The mixture A₅B₅ in a three-dimensional trap, with Gaussian forces

Five bosons A of mass 1 and five bosons B of mass 6 move in ℝ³, each with p²/2m + ½mx² (ħ = ω = 1). A pair at distance r has V = 0.5 exp(−r²) for AA, V = −1.5 exp(−r²) for AB and V = −0.5 exp(−r²) for BB. E is the ground-state energy.

Bounds, including those on the pairs' levels, are rounded outwards (lower ones down, upper ones up). The gap and percentages come from the printed numbers.

The total mass is 5 + 30 = 35. Post's identity makes H − 3/2 a sum of pair terms ½wp² + ½kr² + V, with k = mm′/35 and w = (m + m′)²/(35mm′). Bazley's projection certifies their levels.
pair | number | k | w | √(wk) | first order | level ≥
AA | 10 | 1/35 | 4/35 | 0.05714 | 0.0857 + 0.0962 | 0.1349
AB | 25 | 6/35 | 7/30 | 0.2000 | 0.3000 − 0.4703 | −0.4227
BB | 10 | 36/35 | 4/35 | 0.34286 | 0.5143 − 0.3248 | 0.1760
So E ≥ 1.5 + 10 × 0.1349 − 25 × 0.4227 + 10 × 0.1760 = −5.9585.

The internal kinetic energy of A₅ and B₅ can be reshared, since any normalized mix of pᵢ − P/N, pⱼ − P′/N′ and two species' relative momentum is conjugate to r, with P and P′ their total momenta. A share s from N bosons of total mass M gives like pairs w = 4s/M, and n unlike pairs √w = Σ√(s(N − 1)²/Mn) + √((M + M′)²/35MM′n). A gives 0.016 (was 1/7) to AA and 0.984 (was 6/7) to AB; B gives 0.43 (was 1/7) to AB and 0.57 (was 6/7) to BB (0.33 s to optimize).
pair | w, rounded down | √(wk) | first order | level ≥
AA | 0.016 × 4/5 ≥ 0.012800 | 0.01912 | 0.0287 + 0.2318 | 0.0896
AB | [√(0.984 × 16/125) + √(0.43 × 8/375) + √(7/750)]² ≥ 0.29951 | 0.2266 | 0.3399 − 0.4240 | −0.3118
BB | 0.57 × 2/15 ≥ 0.076000 | 0.2796 | 0.4194 − 0.3486 | 0.0574
Now E ≥ 1.5 + 10 × 0.0896 − 25 × 0.3118 + 10 × 0.0574 = −4.8250.

From above take exp(−½Σar²), with a = −0.001 for AA, 0.46 for AB and 1.4 for BB. A pair has ⟨r²⟩ = (3/2)R and ⟨exp(−r²)⟩ = (1 + R)^(−3/2), where R is its resistance in a network of conductances a. Modes within A have stiffness −5 × 0.001 + 5 × 0.46 = 2.295 and within B have stiffness 5 × 0.46 + 5 × 1.4 = 9.3. Energies are rounded up.
pair | R | (3/4)a(1/m + 1/m′) | (3/4)kR | ⟨V⟩ | all such pairs
AA | 2/2.295 ≈ 0.8715 | −0.0015 | 0.0187 | 0.1953 | 2.1250
AB | (4/5)/2.295 + (4/5)/9.3 + 1/11.50 ≈ 0.52156 | 0.4025 | 0.0671 | −0.7992 | −8.2400
BB | 2/9.3 ≈ 0.21505 | 0.3500 | 0.1659 | −0.3733 | 1.4260
With the centre of mass, E ≤ −3.1890.

So −4.8250 ≤ E ≤ −3.1890. The gap 1.6360 is 6.4% of the trial state's Σ|⟨V⟩| = 25.7, and resharing closed 41% of Post's. Gaussians of the unrounded widths overshoot the reshared levels by totals of 1.3542 for AA, 0.2598 for AB and 0.0025 for BB, leaving 0.0195 for the trial state's extra kinetic energy and rounding. Attraction wins, as E is below the free 15. Without the trap this state has internal energy −8.212 or less, so some of the atoms bind by themselves.

Changing only AB gives:
V for AB | A's share to AB | Post | reshared | upper
1.5 exp(−r²) | 0.835 | 18.481 | 18.569 | 20.506
−0.75 exp(−r²) | 0.968 | 4.444 | 4.785 | 5.831
−3 exp(−r²) | 0.993 | −30.894 | −27.816 | −25.547